Is the CCSD density matrix that of any state? HBF⁻ with B–F at 1.7 Å, (10e, 8o)

The model geometry is Cs, with these bond lengths in Å: B–F 1.39; B–H 1.32. Angle: H–B–F 102°. From there B–F is set to 1.7 Å, the pieces moving rigidly. H is the Coulomb Hamiltonian of 10 electrons in the 8 natural orbitals of a ¹A′ CASSCF/def2-SVP solution, with 3 inner orbitals (3 a′) kept full. This finite model is defined by its integrals in double precision, and its lower bounds say nothing about the continuum.

Orbitals (Cs labels; main atomic weights; outer means beyond the valence shells):
1 (a′): on B; B 2s 73%, B 2p 17%
2 (a′): F 2s
3 (a′): F 2p
4 (a″): F 2pπ
5 (a′): σ(B–F); F 2p 78%, B 2p 16%
6 (a′): σ*(B–F); B 2p 46%, F 2p 11%, non-valence 30%
7 (a″), 8 (a′): outer F p

The determinant Φ with occupations |22222000⟩ lies at −124.5018 hartree. E is H's lowest singlet eigenvalue, in millihartree (mEh) from there, and −E will be called the correlation energy. Which positivity conditions do the CCSD moments break, and does that take the CCSD energy below E?

Energy bounds are rounded outwards (lower ones down, upper ones up), and the Hartree–Fock, MP2, CCSD and CCSD(T) energies towards E. The bounds' gaps, and the percentages that follow, come from the printed numbers.

⟨H⟩ is linear in the one- and two-electron density matrices (the moments), so its minimum under conditions that every state obeys is a lower bound, here certified in interval arithmetic. The minimizing moments are called the optimum. With annihilators a, occupations n = a†a and their total N, ⟨B†B⟩ ≥ 0 for any linear combination B of monomials aa (D), a†a† (Q) or a†a (G). For aaa (T1) or a†aa (T2), the three-electron terms cancel in ⟨B†B + BB†⟩ ≥ 0. The moments are spin-invariant, and obey the sum rules ⟨X(N − 10)⟩ = ⟨XS_z⟩ = 0 for X = 1 or a†a.

Full CI (616 ¹A′ functions) gives a state Ψ with the leading weights |22222000⟩ 0.970, |22211110⟩ 0.0067, |22220200⟩ 0.0063, |22121101⟩ 0.0051, |22112011⟩ 0.0048, |22202020⟩ 0.0033. Ψ proves E ≤ −101.297 and is numerically exact, so a lower bound's gap to that is its own slack. MP2, CCSD (iterated from the CISD amplitudes) and CCSD(T) are floating-point values for the same H, on the restricted Hartree–Fock solution that Φ relaxes to. Its HOMO–LUMO gap is 1.26 hartree. In mEh from Φ, it lies at −0.149, MP2 at −100.844, CCSD at −100.457 and CCSD(T) at −100.927.

The CCSD moments are symmetrized matrix elements between its left (Λ) and right states. They obey the sum rules and give its energy, but since the two states differ, squares need not be positive. Like the optima, they are uncertified. In this selection, n with no arrow counts both spins, and S is an orbital's spin.
rounded mean of | Ψ | CCSD | DQG+T1+T2 | DQG
n₁ | 2.000 | 2.000 | 2.000 | 1.999
n₂ | 1.999 | 1.999 | 1.999 | 1.999
n₃ | 1.984 | 1.985 | 1.984 | 1.983
n₄ | 1.981 | 1.981 | 1.980 | 1.980
n₅ | 1.974 | 1.975 | 1.974 | 1.973
n₆ | 0.026 | 0.026 | 0.026 | 0.028
n₇ | 0.019 | 0.019 | 0.020 | 0.020
n₈ | 0.016 | 0.015 | 0.016 | 0.017
a†₆↑a†₆↓a₅↓a₅↑ | −0.080 | −0.080 | −0.080 | −0.086
a†₇↑a†₇↓a₄↓a₄↑ | −0.058 | −0.058 | −0.059 | −0.060
a†₈↑a†₈↓a₃↓a₃↑ | −0.051 | −0.050 | −0.051 | −0.054
S₅·S₆ | −0.008 | −0.008 | −0.008 | −0.008
S₄·S₇ | −0.008 | −0.008 | −0.008 | −0.008

An eigenvalue is the least value of a condition's mean square over B with coefficients of norm 1. For the CCSD moments:
condition | eigenvalue | its operator B
D | −0.00005 | 0.79 a₆↓a₆↑ − 0.58 a₇↓a₇↑ − 0.17 a₈↓a₈↑ + …
Q | −0.00006 | 0.99 a†₅↑a†₅↓ + …
G | −0.00005 | 0.67 a†₅↑a₆↑ − 0.67 a†₅↓a₆↓ + 0.20 a†₄↑a₇↑ − 0.20 a†₄↓a₇↓ + …
T1 | −0.00005 | 0.90 a₆↓a₆↑a₁↑ − 0.38 a₇↓a₇↑a₁↑ − 0.12 a₈↑a₆↓a₁↑ + 0.12 a₈↓a₆↑a₁↑ + …
T2 | −0.00005 | 0.36 n₅↑a₆↑ − 0.31 n₆↓a₆↑ + 0.31 a†₄↑a₇↑a₅↑ − 0.26 a†₃↑a₈↑a₅↑ − 0.25 a†₅↓a₆↓a₅↑ + …

CCSD violates D, for example on orbitals 3 [F 2p], 4 [F 2pπ] and 7, 8 [outer F p]. Take B₁ = a₄↑a₃↑ and B₂ = a₈↑a₇↑.
rounded mean of | Ψ | CCSD
B₁†B₁ = n₃↑n₄↑ | 0.983433 | 0.983765
B₂†B₂ = n₇↑n₈↑ | 0.001070 | 0.000895
B₁†B₂ = a†₃↑a†₄↑a₈↑a₇↑ | −0.030559 | −0.030093
In the last column the cross term's size exceeds the Cauchy–Schwarz limit √(0.983765×0.000895) = 0.029673. For B = B₁ + 30B₂, ⟨B†B⟩ = 0.983765 + 900×0.000895 − 60×0.030093 = −0.016315, against 0.112893 in Ψ.

CCSD violates Q, for example on orbitals 4 [F 2pπ], 5 [σ(B–F)], 6 [σ*(B–F)] and 7 [outer F p]. Take B₁ = a†₆↑a†₇↑ and B₂ = a†₄↑a†₅↑.
rounded mean of | Ψ | CCSD
B₁†B₁ = (1−n₆↑)(1−n₇↑) = 1 − n₆↑ − n₇↑ + n₆↑n₇↑ | 0.97856 | 0.97892
B₂†B₂ = (1−n₄↑)(1−n₅↑) = 1 − n₄↑ − n₅↑ + n₄↑n₅↑ | 0.00141 | 0.00115
B₁†B₂ = a₇↑a₆↑a†₄↑a†₅↑ = a†₄↑a†₅↑a₇↑a₆↑ | −0.03467 | −0.03399
In the last column the cross term's size exceeds the Cauchy–Schwarz limit √(0.97892×0.00115) = 0.03355. For B = B₁ + 27B₂, ⟨B†B⟩ = 0.97892 + 729×0.00115 − 54×0.03399 = −0.01819, against 0.13427 in Ψ.

CCSD violates G, for example on orbitals 4 [F 2pπ], 5 [σ(B–F)], 6 [σ*(B–F)] and 7 [outer F p]. Take B₁ = a†₇↑a₅↓, B₂ = a†₆↑a₄↓ and B₃ = a†₄↑a₆↓.
rounded mean of | Ψ | CCSD
B₁†B₁ = n₅↓(1−n₇↑) = n₅↓ − n₅↓n₇↑ | 0.97990 | 0.98025
B₂†B₂ = n₄↓(1−n₆↑) = n₄↓ − n₄↓n₆↑ | 0.97964 | 0.98000
B₃†B₃ = (1−n₄↑)n₆↓ = n₆↓ − n₄↑n₆↓ | 0.00246 | 0.00220
B₁†B₂ = a†₅↓a₇↑a†₆↑a₄↓ = −a†₅↓a†₆↑a₇↑a₄↓ | −0.00076 | −0.00077
B₁†B₃ = a†₅↓a₇↑a†₄↑a₆↓ = a†₄↑a†₅↓a₇↑a₆↓ | −0.04635 | −0.04572
B₂†B₃ = a†₄↓a₆↑a†₄↑a₆↓ = −a†₄↑a†₄↓a₆↓a₆↑ | 0.01020 | 0.01026
For B = 4B₁ − B₂ + 80B₃, the last column gives ⟨B†B⟩ = 16×0.98025 + 0.98000 + 6400×0.00220 + 8×0.00077 − 640×0.04572 − 160×0.01026 = −0.15224, against 1.11212 in Ψ.

CCSD violates T1, for example on orbitals 1 [on B], 4 [F 2pπ], 5 [σ(B–F)], 6 [σ*(B–F)] and 7 [outer F p]. Take B₁ = a₅↑a₄↑a₁↑ and B₂ = a₇↑a₆↑a₁↑ (braces are anticommutators).
rounded mean of | Ψ | CCSD
{B₁†, B₁} = n₁↑n₄↑n₅↑ + (1−n₁↑)(1−n₄↑)(1−n₅↑) = 1 − n₁↑ − n₄↑ − n₅↑ + n₁↑n₄↑ + n₁↑n₅↑ + n₄↑n₅↑ | 0.978820 | 0.979173
{B₂†, B₂} = n₁↑n₆↑n₇↑ + (1−n₁↑)(1−n₆↑)(1−n₇↑) | 0.001432 | 0.001168
{B₁†, B₂} = [n₁↑ + (1−n₁↑)]a†₄↑a†₅↑a₇↑a₆↑ = a†₄↑a†₅↑a₇↑a₆↑ | −0.034670 | −0.033994
In the last column the cross term's size exceeds the Cauchy–Schwarz limit √(0.979173×0.001168) = 0.033818. For B = B₁ + 28B₂, ⟨B†B + BB†⟩ = 0.979173 + 784×0.001168 − 56×0.033994 = −0.008779, against 0.159988 in Ψ.

CCSD violates T2, for example on orbitals 1 [on B], 4 [F 2pπ], 5 [σ(B–F)], 6 [σ*(B–F)] and 7 [outer F p]. Take B₁ = a†₇↓a₅↑a₁↑, B₂ = a†₆↓a₄↑a₁↑ and B₃ = a†₄↓a₆↑a₁↑.
rounded mean of | Ψ | CCSD
{B₁†, B₁} = n₁↑n₅↑(1−n₇↓) + (1−n₁↑)(1−n₅↑)n₇↓ = n₇↓ + n₁↑n₅↑ − n₁↑n₇↓ − n₅↑n₇↓ | 0.979767 | 0.980128
{B₂†, B₂} = n₁↑n₄↑(1−n₆↓) + (1−n₁↑)(1−n₄↑)n₆↓ | 0.979605 | 0.979966
{B₃†, B₃} = n₁↑(1−n₄↓)n₆↑ + (1−n₁↑)n₄↓(1−n₆↑) | 0.002483 | 0.002225
{B₁†, B₂} = −[n₁↑ + (1−n₁↑)]a†₅↑a†₆↓a₇↓a₄↑ = −a†₅↑a†₆↓a₇↓a₄↑ | −0.000759 | −0.000768
{B₁†, B₃} = [n₁↑ + (1−n₁↑)]a†₄↓a†₅↑a₇↓a₆↑ = a†₄↓a†₅↑a₇↓a₆↑ | −0.046345 | −0.045722
{B₂†, B₃} = −[n₁↑ + (1−n₁↑)]a†₄↑a†₄↓a₆↓a₆↑ = −a†₄↑a†₄↓a₆↓a₆↑ | 0.010199 | 0.010257
For B = 4B₁ − B₂ + 83B₃, the last column gives ⟨B†B + BB†⟩ = 16×0.980128 + 0.979966 + 6889×0.002225 + 8×0.000768 − 664×0.045722 − 166×0.010257 = −0.065887, against 1.301222 in Ψ.

The lower bounds L are:
conditions | L | gap over −E | seconds
DQ | −594.343 | 487% | 0.5
DQG | −103.704 | 2.4% | 1
DQG+T1 | −103.290 | 2.0% | 2.0
DQG+T1+T2 | −101.514 | 0.21% | 11
Each comes with an identity ⟨H⟩ − L = a sum of squares, which holds for any moments that obey the sum rules. Split by condition, the certificates found give, in mEh:
certificate | moments | D | Q | G | T1 | T2 | rounding | ⟨H⟩ − L
DQ | Ψ | 165.052 | 327.992 | – | – | – | 0.002 | 493.046
DQ | CCSD | 164.668 | 329.219 | – | – | – | −0.001 | 493.886
DQG | Ψ | 0.108 | 0.452 | 1.845 | – | – | 0.002 | 2.407
DQG | CCSD | 0.062 | 0.454 | 2.732 | – | – | −0.001 | 3.247
DQG+T1 | Ψ | 0.024 | 0.210 | 1.409 | 0.349 | – | 0.001 | 1.993
DQG+T1 | CCSD | 0.001 | 0.249 | 2.332 | 0.251 | – | 0.000 | 2.833
DQG+T1+T2 | Ψ | 0.000 | 0.002 | 0.006 | 0.000 | 0.207 | 0.002 | 0.217
DQG+T1+T2 | CCSD | 0.000 | 0.013 | 0.027 | 0.000 | 1.017 | 0.000 | 1.057

CCSD is at least 0.840 mEh above E (about 0.83% of −E), although no state has its moments. CCSD(T) is at least 0.370 mEh above E (about 0.37% of −E). MP2 is at least 0.453 mEh above E (about 0.45% of −E).